Three proposed lower bounds for one electron and charges 3/2 and 3/2 at R = 1.7

In atomic units and in the continuum, h = −∇²/2 − 3/(2r₁) − 3/(2r₂), with the centres fixed 1.7 apart. E is its lowest level.
Test these claims.
(a) The 1s orbital of the first centre is that atom's exact ground state, so perturbing it to first order gives E ≥ −9/8 − (3/2)·(1 − 3.55·e^(−5.1))/1.7.
(b) By Teller's theorem the total energy, with the repulsion (9/4)/1.7, is at least that of the separated parts, so E ≥ −9/8 − (9/4)/1.7.
(c) The first atom has at least −9/8, and by Newton's theorem its cloud feels at most (3/2)/1.7 from the other centre, so E ≥ −9/8 − (3/2)/1.7.

Final and intermediate bounds are rounded outwards (lower ones down, upper ones up) unless marked otherwise, with their coefficients and those of P rounded in the safe direction. The gap comes from the printed bounds.

1. A bound that holds. Put ξ = (r₁ + r₂)/1.7, η = (r₂ − r₁)/1.7, x = η² and ψ = (ξ + c)^σ·e^(−pξ)P(x), with σ = 5.1/(2p) − 1. Then hψ/ψ + 2p²/1.7² = (GP/P − f)/(2r₁r₂), where y = 1/(ξ + c),
f = σ[2pc + σ + 1 − 2(p(c² − 1) + cσ)y + (σ − 1)(c² − 1)y²] and GP = (1 − x)(p²P − 2P′ − 4xP″) + 4xP′.
By Barta's inequality, P > 0 and GP ≥ P·max f prove that h is at least −2p²/R², with R the distance between the centres. P comes from the power series, and a polynomial is nonnegative on [0, 1] if its coefficients' running sums are.
At p = 1.8, σ = 5.1/3.6 − 1 ≈ 0.41667, and c = 0.9 gives f ≤ 1.941 − 0.027y + 0.047y² ≤ 1.941 for 0 < y ≤ 1/1.9.
P = 1 + 0.64x + 0.12x² has GP − 1.941P = 0.019 − 0.00864x + 0.48228x² − 0.3888x³, with running sums 0.019, 0.01036, 0.49264, 0.10384.
So E ≥ −2·1.8²/1.7² = −648/289 ≥ −2.2423.

2. A trial state. Take e^(−1.6ξ)Y with Y = 1 + 0.7η². The volume element is (ξ² − η²)dξ dη. So for charges Z₁ and Z₂ and a decay rate w in ξ, ⟨h⟩ = 2⟨w²(ξ² − 1) + (1 − η²)Y′²/Y² − R(Z₁ + Z₂)ξ − R(Z₁ − Z₂)η⟩/(R²⟨ξ² − η²⟩), with separate averages over ξ and η. The weight e^(−3.2ξ) on ξ > 1 gives ⟨ξ⟩ = 21/16 and ⟨ξ²⟩ = 233/128. Also
Y² = 1 + 1.4η² + 0.49η⁴ and (1 − η²)Y′² = 1.96η² − 1.96η⁴.
The weight Y² has mean 2347/1500 on |η| < 1, and gives ⟨η²⟩ = 1025/2347 and ⟨(1 − η²)Y′²/Y²⟩ = 392/2347. So
⟨h⟩ ≈ 2(1.6²·0.82031 + 0.167022 − 5.1·1.3125)/(1.7²(1.82031 − 0.436728)), and ⟨h⟩ ≤ −2.2141.

3. The claims.
(a) comes to −1.9883 (rounded down), and is false: the trial state lies at least 0.2258 below it. E is concave in the second charge, so its tangent is an upper bound.
(b) comes to −2.4485 (rounded up). That's true, as E ≥ −2.2423, but the argument fails. Teller's theorem is about the Thomas–Fermi functional, not the Schrödinger equation.
(c) comes to −2.0074 (rounded down), and is false: the trial state lies at least 0.2067 below it. Newton's theorem needs a spherical cloud, and the electron can move towards the other centre.

Result: −2.2423 ≤ E ≤ −2.2141. The gap is 1.3% of the trial state's total binding, 2.2141.